Choosing N-representability conditions beyond P, Q and G: 10 electrons in 8 orbitals of CoCN with its Co–C bond stretched to 3.00 Å

CoCN, with its Co–C bond stretched from 1.87 to 3.00 Å. It lies along z. Bond lengths in Å: C–N 1.17. We keep 10 electrons in 8 localized RHF/def2-SVP orbitals, and freeze the other 30. Filled in the mean field: 1 = sp(N), 2 = sp(C), 3 = dz²(Co), 4 = πx(C–N), 5 = πy(C–N). Empty: 6 = s(Co), 7 = πx*(C–N), 8 = πy*(C–N).

H = Σ h_pq E_pq + ½ Σ (pq|rs)(E_pq E_rs − δ_qr E_ps), where E_pq = a_p†a_q + b_p†b_q, and a and b annihilate up and down electrons. Our bounds are for this finite model, defined by these rounded integrals, with h_pq = h_qp, (pq|rs) = (qp|rs) = (rs|pq) and all others zero. Repulsion integrals under 3 were replaced by their mean field. All energies are in millihartree.
h11 = −3814, h22 = −3299, h33 = −2562, h44 = −3714, h55 = −3714, h66 = −2075, h77 = −3432, h88 = −3432, h12 = 63, h13 = −4, h16 = 79, h23 = −30, h26 = 341, h36 = −93, h47 = 193, h58 = 193
(11|11) = 748, (11|22) = 245, (11|33) = 117, (11|44) = 480, (11|55) = 480, (11|66) = 130, (11|77) = 480, (11|88) = 480, (22|22) = 551, (22|33) = 222, (22|44) = 362, (22|55) = 362, (22|66) = 240, (22|77) = 425, (22|88) = 425, (33|33) = 867, (33|44) = 144, (33|55) = 144, (33|66) = 364, (33|77) = 156, (33|88) = 156, (44|44) = 520, (44|55) = 478, (44|66) = 165, (44|77) = 516, (44|88) = 479, (55|55) = 520, (55|66) = 165, (55|77) = 479, (55|88) = 516, (66|66) = 277, (66|77) = 182, (66|88) = 182, (77|77) = 551, (77|88) = 508, (88|88) = 551
(14|14) = 40, (15|15) = 40, (17|17) = 51, (18|18) = 51, (24|24) = 23, (25|25) = 23, (26|26) = 41, (27|27) = 50, (28|28) = 50, (36|36) = 19, (45|45) = 21, (47|47) = 147, (48|48) = 14, (57|57) = 14, (58|58) = 147, (67|67) = 5, (68|68) = 5, (78|78) = 22
(11|12) = −8, (11|16) = −34, (11|26) = −36, (11|47) = −167, (11|58) = −167, (22|23) = 7, (22|26) = −99, (22|36) = 7, (22|47) = 106, (22|58) = 106, (33|12) = 4, (33|13) = 4, (33|16) = 11, (33|23) = 10, (33|26) = 39, (33|36) = 79, (33|47) = 23, (33|58) = 23, (44|12) = −9, (44|16) = −17, (44|26) = −64, (44|47) = −48, (44|58) = −42, (55|12) = −9, (55|16) = −17, (55|26) = −64, (55|47) = −42, (55|58) = −48, (66|16) = 6, (66|23) = 3, (66|26) = 7, (66|36) = 15, (66|47) = 31, (66|58) = 31, (77|12) = −9, (77|16) = −16, (77|23) = 3, (77|26) = −82, (77|36) = 3, (77|47) = −14, (77|58) = −15, (88|12) = −9, (88|16) = −16, (88|23) = 3, (88|26) = −82, (88|36) = 3, (88|47) = −15, (88|58) = −14
(14|17) = −43, (14|27) = 3, (15|18) = −43, (15|28) = 3, (16|26) = 3, (16|47) = 10, (16|58) = 10, (17|24) = −4, (17|27) = −13, (18|25) = −4, (18|28) = −13, (23|36) = 3, (24|27) = 33, (24|46) = −6, (24|67) = −10, (25|28) = 33, (25|56) = −6, (25|68) = −10, (26|47) = −27, (26|58) = −27, (27|46) = −8, (27|67) = −15, (28|56) = −8, (28|68) = −15, (45|48) = −3, (45|57) = −3, (45|78) = 18, (46|67) = 3, (47|58) = 119, (48|57) = 14, (56|68) = 3

How cheaply can we bound the energy E of the lowest singlet to within 1.5? The variational 2-RDM (two-electron reduced density matrix) lower bound, or bootstrap, is a semidefinite program. Its unknowns are the one- and two-body moments (expectation values), and it minimizes ⟨H⟩ under conditions that the true state meets. The moments that it finds, the minimizer, need not be those of any state. They can be taken real, and averaged over spin rotations and the changes of orbitals' signs that leave H unchanged. We start with the sum rules ⟨N⟩ = 10, ⟨E_pq N⟩ = 10⟨E_pq⟩ and ⟨S²⟩ = 0, and with ⟨O†O⟩ ≥ 0 for every O that removes two electrons (the P condition), adds two (Q) or moves one (G). At each step we try further conditions, going on to larger ones, up to a limit, if none gains much. We shortlist them by their results, and from that list keep the cheapest that meets the target, or else the cheapest that gains at least nine tenths as much as the best.

For orbital 1, say, α1 = a1†a1, β1 = b1†b1, α1′ = 1 − α1, n1 = E11, m1 = 2 − n1, S1 is its spin, and z1, s1 and d1 project on zero, single and double occupation. A configuration lists the number of electrons in each orbital. The upper bound comes from a trial state, here the lowest singlet eigenvector, at −19248.84. Its main configurations, with their weights rounded down, are 22222000 91.2%, 22211011 2.1%, 22202020 1.5%, 22220002 1.5%, 21222100 0.65%, 20222200 0.47%. Numbers are computed in floating point unless they are called proved. Proved bounds are rounded outwards. Unproved energies and gains can be off by 1 in their last digit, as we round them so that they add up. Working uses the printed numbers, an expectation value given without working uses the unrounded moments, and a 0 may be a small number rounded.

Step 1. P, Q and G give −19267.96, which leaves a gap of 19.12. We show a few of the moments, rounded, in units of 10⁻³. We mostly pick ones that differ a lot from the trial state's, or that a test below depends on.
moment | meaning | trial state | minimizer
d8 | πy*(C–N) doubly occupied | 21 | 35
m2 | holes in sp(C) | 33 | 85
n6 | electrons in s(Co) | 33 | 157
z3 | dz²(Co) empty | 1 | 2
m2n6 | holes in sp(C) times electrons in s(Co) | 37 | 132
m3n6 | holes in dz²(Co) times electrons in s(Co) | 7 | 72
E74E85 | electrons from πx(C–N) to πx*(C–N) and from πy(C–N) to πy*(C–N) | −286 | −333
Against the trial state, the minimizer changes the terms of H that move no electrons by +26.1. Among the others, it saves most on moving two electrons from πx(C–N) and πy(C–N) to πx*(C–N) and πy*(C–N) (−10.6), then an electron from sp(C) to s(Co) (−5.8), then a pair from sp(C) to πx*(C–N) (−5.4).
With K = n6 + n7 + n8 electrons excited, ⟨K(K − 1)⟩/⟨K⟩ would be 1 for double excitations alone. It is 1.09 in the trial state and 2.10 in the minimizer, whose excitations come in larger bunches.

Erdahl's T2 condition is ⟨O†O + OO†⟩ ≥ 0 for any sum O of products of a creator followed by two annihilators. The three-body terms cancel. The negative eigenvalues of the whole T2 matrix, over spin orbitals, add up to −2794 in those units, with most weight on products of the orbitals 6†47 (3%), 6†58 (3%), 7†58 (3%) and 8†47 (3%).

To find the numbered tests, we scan thousands of simple inequalities at the minimizer, and pick a few that it breaks, favouring short ones with a large estimated gain.

(1) X = α6 + β6 − α2′ − α3′ − β3′ takes integer values, so X(X − 1) ≥ 0.
⟨½X(X − 1)⟩ = ⟨α2′ + α3′ + β3′ + α2′α3′ + α2′β3′ − α2′α6 − α2′β6 + α3′β3′ − α3′α6 − β3′α6 − α3′β6 − β3′β6 + α6β6⟩ = 42 + 19 + 19 + 5 + 12 − 41 − 25 + 2 − 19 − 17 − 17 − 19 + 18 = −21, which is impossible. The trial state gives 3.3.

(2) X = n6 − m3, the electrons in dz²(Co) and s(Co) less 2, takes integer values, so X² ≥ X.
⟨X⟩ = ⟨n6 − m3⟩ = 157 − 38 = 119
⟨X²⟩ = ⟨m3 + n6 + 2 z3 + 2 d6 − 2 m3n6⟩ = 38 + 157 + 2(2) + 2(18) − 2(72) = 91
⟨½X(X − 1)⟩ = ½(91) − ½(119) = −14, which is impossible. The trial state gives 5.6. Mixing in 14/19.6 ≈ 71% of the trial state would repair it, so alone it can close at most that much of the gap.

(3) W = S5·S8 − S4·S8 vanishes unless πy*(C–N) has an unpaired electron. If only orbital 5 has one too, W ≥ −¾, and if only 4 has, W ≥ −¼. If both have, W is 0 in the quartet and ±½√3 in the doublets. So, rounding down, W ≥ −⅞ s8.
⟨⅞ s8 + S5·S8 − S4·S8⟩ = ⅞(16) + (−17) − 10 = −13, which is impossible. The trial state gives 3.2.

T2′ extends T2 by letting each of its two squares add its own single annihilators, on any of the same orbitals, to O. Braces limit O to some orbitals. Three sets in braces give the orbitals for each of O's three factors. Doublet or quartet limits O to that spin. We can ask that a few orbitals have a positive reduced density matrix, with only the electron numbers and spins that the other orbitals can complete. Its higher moments are new unknowns, shared with any other condition on those orbitals.
A condition's cost is its number of Lagrange multipliers: one for an equation or inequality, and r(r + 1)/2 for each spin block with r rows, which makes 6304 for P, Q and G. Its least eigenvalue is that of its matrix at the current minimizer, in the moments' units, with a row for each distinct product of operators. Its gain is the rise in the bound when we add it and solve again. A density matrix has a row for each allowed state. Higher moments are chosen to make the least eigenvalue as large as possible, even where kept conditions share them.
To search for good orbitals for a type of condition, we estimate the gains of many choices, solve with up to three of the most promising, and list the best. Other candidates may just take the orbitals of a numbered test. In all we solve with 12 conditions, and list 10.
condition | cost | least eigenvalue | gain
(1) alone | 1 | – | 2.66
(2) alone | 1 | – | 0.70
density matrix of {3,6} | 15 | −1.9 | 0.70
(1) for every choice of orbitals | 168 | – | 2.66
density matrices of {2,5,8}, {4,7,8} and {5,7,8} | 315 | −1.0 | 4.52
(3) for every choice of orbitals | 336 | – | 1.44
doublet T2 on {7,8}†{4,7,8}{5,7,8} | 406 | −17 | 4.04
T2 on {4,7,8} | 423 | −16 | 2.19
quartet T2 on {6,7,8}†{2,5,7,8}{4,5,7,8} | 465 | −16 | 4.68
T2′ on {7,8}†{7,8}{4,5,7,8} | 583 | −17 | 4.10
We keep the density matrices of {2,5,8}, {4,7,8} and {5,7,8}, and the gap falls to 14.60.

Step 2. The unit is now 10⁻⁴.
moment | meaning | trial state | minimizer
n6 | electrons in s(Co) | 328 | 1163
m2n7 | holes in sp(C) times electrons in πx*(C–N) | 131 | 798
n6n7 | electrons in s(Co) times electrons in πx*(C–N) | 73 | 914
S2·S7 | spin correlation of sp(C) and πx*(C–N) | 6 | 106
E74E85 | electrons from πx(C–N) to πx*(C–N) and from πy(C–N) to πy*(C–N) | −2859 | −3193
⟨K(K − 1)⟩/⟨K⟩ is 2.01, against 1.09 in the trial state.

T1 is like T2, but for products of three annihilators. The negative eigenvalues of T1 add up to −2926, led by 247 (10%), 278 (9%), 366 (7%) and 258 (6%). Those of T2 add up to −19073, led by 2†26 (3%), 7†47 (2%), 6†47 (2%) and 6†27 (2%).

(4) X = α2′ + β4′ − β7 takes integer values, so X(X − 1) ≥ 0.
⟨½X(X − 1)⟩ = ⟨β7 + α2′β4′ − α2′β7 − β4′β7⟩ = 427 + 115 − 235 − 366 = −59, which is impossible. The trial state gives 38. So alone it can close at most 59/97 ≈ 61% of the gap.

(5) The spin of sp(C) can couple to πx*(C–N) only while that holds one electron, and S2·S7 is −¾ in a singlet and ¼ in a triplet. So S2·S7 ≤ ¼ s7.
⟨¼ s7 − S2·S7⟩ = ¼(269) − 106 ≈ −39, which is impossible. The trial state gives 62.

We solve with 25 conditions, and list 12. From a long list like this one we also drop some at random, but never the best of all.
condition | cost | least eigenvalue | gain
(4) alone | 1 | – | 0.41
density matrix of {2,7} | 15 | −19 | 0.21
T2 on {1,6} | 39 | −11 | 0.01
(5) for every choice of orbitals | 56 | – | 0.21
density matrix of {2,4,7} | 105 | −11 | 1.44
density matrices of {2,4,7}, {2,5,7}, {2,6,7} and {2,7,8} | 420 | −11 | 1.72
quartet T2 on {6,7,8}†{2,5,7,8}{4,5,7,8} | 465 | −71 | 1.60
T2′ on {2,6,7}†{2,7}{4,7} | 480 | −123 | 1.32
T1 on {1,2,4,6,7} | 875 | −147 | 2.19
quartet T2 on {1,2,6,7,8}†{2,5,7,8}{4,5,7,8} | 1275 | −76 | 2.24
T1 on {4,6,7,8}{2,4,5,6,7}{2,5,6,7,8} | 2556 | −150 | 3.87
T1 on {2,4,5,6,7,8} | 2695 | −152 | 3.96
We keep T1 on {4,6,7,8}{2,4,5,6,7}{2,5,6,7,8}, and the gap falls to 10.73.

Step 3.
moment | meaning | trial state | minimizer
n6 | electrons in s(Co) | 328 | 805
z1 | sp(N) empty | 26 | 76
n6n7 | electrons in s(Co) times electrons in πx*(C–N) | 73 | 627
S1·S3 | spin correlation of sp(N) and dz²(Co) | 0 | −65
E74E85 | electrons from πx(C–N) to πx*(C–N) and from πy(C–N) to πy*(C–N) | −2859 | −3144
⟨K(K − 1)⟩/⟨K⟩ is 1.78, against 1.09 in the trial state.

The negative eigenvalues of T1 add up to −1279, led by 178 (22%), 366 (7%), 266 (6%) and 278 (5%). Those of T2 add up to −12036, led by 2†26 (2%), 4†18 (2%), 5†17 (2%) and 7†47 (2%).

(6) The spin of sp(N) can't pair fully with dz²(Co) and s(Co) at once. They have spin j ≤ 1, and its product with a spin ½ is at least −(j + 1)/2. So S1·(S3 + S6) ≥ −s1.
⟨s1 + S1·S3 + S1·S6⟩ = 90 + (−65) + (−74) = −49, which is impossible. The trial state gives 13. So alone it can close at most 49/62 ≈ 79% of the gap.

We solve with 20 conditions, and list 12.
condition | cost | least eigenvalue | gain
(6) alone | 1 | – | 0.18
density matrix of {1,3,6} | 105 | −2.5 | 0.51
doublet T2 on {1,2,6}†{4,7}{1,2,6} | 666 | −64 | 0.75
T2′ on {1,2,3,6}†{2,6}{2,3,6} | 898 | −51 | 0.87
density matrix of {1,2,3,6} | 902 | −1.9 | 2.65
T1 on {2,4,5,6,7,8} | 2695 | −8.9 | 0.09
T1 on {1,2,6,7,8}{1,4,5,6,7,8}{2,4,5,6,7,8} | 6735 | −58 | 2.11
T1 on {1,2,4,5,6,7,8} | 6958 | −58 | 2.11
quartet T2 on {1,2,4,5,6,8}†{1,4,5,6,7,8}{2,4,5,6,7,8} | 8001 | −49 | 1.50
T2 on {1,2,4,6,7} | 9150 | −96 | 1.35
T2′ on {1,2,4,6,7}†{1,2,6,7}{2,4,6,7} | 9150 | −111 | 1.40
all of T1 | 15792 | −68 | 2.43
The last addition has cut the gain of T1 on {2,4,5,6,7,8} from 3.96 to 0.09. We keep the density matrix of {1,2,3,6}, and the gap falls to 8.08.

Step 4.
moment | meaning | trial state | minimizer
d7 | πx*(C–N) doubly occupied | 209 | 244
n6 | electrons in s(Co) | 328 | 616
z2 | sp(C) empty | 82 | 135
n6n7 | electrons in s(Co) times electrons in πx*(C–N) | 73 | 445
E74E85 | electrons from πx(C–N) to πx*(C–N) and from πy(C–N) to πy*(C–N) | −2859 | −3164
Against the trial state, the minimizer changes the terms of H that move no electrons by +15.1. Among the others, it saves most on moving two electrons from πx(C–N) and πy(C–N) to πx*(C–N) and πy*(C–N) (−6.8), then an electron from πy(C–N) to πy*(C–N) (−2.9), then an electron from πx(C–N) to πx*(C–N) (−2.4).
⟨K(K − 1)⟩/⟨K⟩ is 1.74, against 1.09 in the trial state.

The negative eigenvalues of T1 add up to −1043, led by 178 (24%), 188 (6%), 477 (5%) and 588 (5%). Those of T2 add up to −8720, led by 4†18 (3%), 5†17 (3%), 1†45 (3%) and 5†18 (2%).

(7) This tests the amplitude for moving an electron from πx(C–N) to πx*(C–N) with the T2 operators u = b7†a4a7, v = b2†a2a4, w = b2†a2a7 and x = b5†a4a5, writing (u,v) for ⟨u†v + vu†⟩.
(u,u) = ⟨α4α7β7′ + α4′α7′β7⟩ = ⟨α7 − α4′α7 + α4′β7 − α7β7⟩ = 392 − 341 + 216 − 244 = 23
(v,v) = ⟨α2β2′α4 + α2′β2α4′⟩ = ⟨β2′ − α2′β2′ + α2′α4′ − β2′α4′⟩ = 214 − 135 + 55 − 65 = 69
(w,w) = ⟨α2β2′α7 + α2′β2α7′⟩ = ⟨α2′ − α2′β2′ − α2′α7 + β2′α7⟩ = 214 − 135 − 63 + 78 = 94
(x,x) = ⟨α4α5β5′ + α4′α5′β5⟩ = ⟨β5′ + α4′α5′ − α4′β5′ − α5′β5′⟩ = 358 + 46 − 100 − 196 = 108
(u,v) = ⟨a2†b7†b2a7⟩ = −15
(u,w) = ⟨−a2†b7†b2a4⟩ = 34
(u,x) = ⟨−a5†b7†b5a7⟩ = 42
(v,w) = ⟨−a7†a4α2′ + a7†a4β2′⟩ = −0 + 33 = 33
(v,x) = ⟨a2†b5†b2a5⟩ = 23
(w,x) = 0
For O = 2u + v − w − x, (O,O) = 4(23) + 69 + 94 + 108 + 4(−15) − 4(34) − 4(42) − 2(33) − 2(23) + 2(0) = −113, which is impossible. The trial state gives 55.

We solve with 8 conditions, and list 7.
condition | cost | least eigenvalue | gain
T2 on {2,5,7}†{2,4}{2,5,7} | 681 | −17 | 0.11
density matrix of {2,4,5,7} | 902 | −0.85 | 0.36
density matrices of {1,2,4,7} and {2,4,6,7} | 1804 | −1.2 | 1.49
quartet T2 on {1,2,4,5,6,7,8}†{1,4,5,7,8}{2,4,5,7,8} | 5565 | −49 | 1.46
all of T1 | 15792 | −48 | 2.17
T2′ on {1,2,4,5,7}†{4,6,7,8}{1,2,4,5,7} | 22570 | −90 | 2.01
T2′ on {1,2,4,5,6,7,8}†{2,6,7,8}{1,2,4,5,7,8} | 49329 | −138 | 5.39
We keep T2′ on {1,2,4,5,6,7,8}†{2,6,7,8}{1,2,4,5,7,8}, and the gap falls to 2.69.

Step 5.
moment | meaning | trial state | minimizer
d6 | s(Co) doubly occupied | 69 | 157
m3 | holes in dz²(Co) | 44 | 127
n6 | electrons in s(Co) | 328 | 532
E85 | an electron from πy(C–N) to πy*(C–N) | 203 | 194
E74E85 | electrons from πx(C–N) to πx*(C–N) and from πy(C–N) to πy*(C–N) | −2859 | −2975

The negative eigenvalues of T1 add up to −91, led by 558 (20%), 447 (19%), 588 (7%) and 458 (6%). Those of T2 add up to −524, led by 7†47 (5%), 8†58 (4%), 5†58 (3%) and 4†47 (3%).

condition | cost | least eigenvalue | gain
density matrices of {1,2,4,7} and {1,2,5,8} | 1804 | −0.32 | 0.33
doublet T2 on {1,2,4,5,7,8}†{1,4,5,7,8}{1,4,5,7,8} | 11325 | −2.2 | 0.01
all of T1 | 15792 | −19 | 0.25
T2′ on {1,2,3,4,5,6,7,8}†{1,2,7,8}{1,2,4,5,7,8} | 43456 | −21 | 0.47
We keep T2′ on {1,2,3,4,5,6,7,8}†{1,2,7,8}{1,2,4,5,7,8}, and the gap falls to 2.22.

In one more step we solve with 4 conditions, but the one that we would keep narrows the gap by only 3%. We stop without it.

These five additions cost 96558, and fall short of the target. Leaving out each addition in turn would lose 0.00, 0.00, 1.48, 1.04 and 0.47. For comparison, P, Q and G would leave 8.34 with all of T1 at a cost of 15792, or 1.13 with all of T2′ at a cost of 164856.

For the conditions that we kept, the Lagrange multipliers write H as a constant plus terms with nonnegative expectation values (a sum-of-squares certificate, too long to print). Rounding them and the trial state, checking in exact arithmetic and rounding the result outwards proves −19251.07 ≤ E ≤ −19248.84.
Evaluating the certificate in the trial state shows where the remaining gap is, rounded so as to add up: 0.07 in P, 0.16 in Q, 0.58 in G, 0.10 in the density matrix of {1,2,3,6}, 1.00 in T2′ on {1,2,4,5,6,7,8}†{2,6,7,8}{1,2,4,5,7,8} and 0.31 in T2′ on {1,2,3,4,5,6,7,8}†{1,2,7,8}{1,2,4,5,7,8}. The other conditions have under 0.01 each.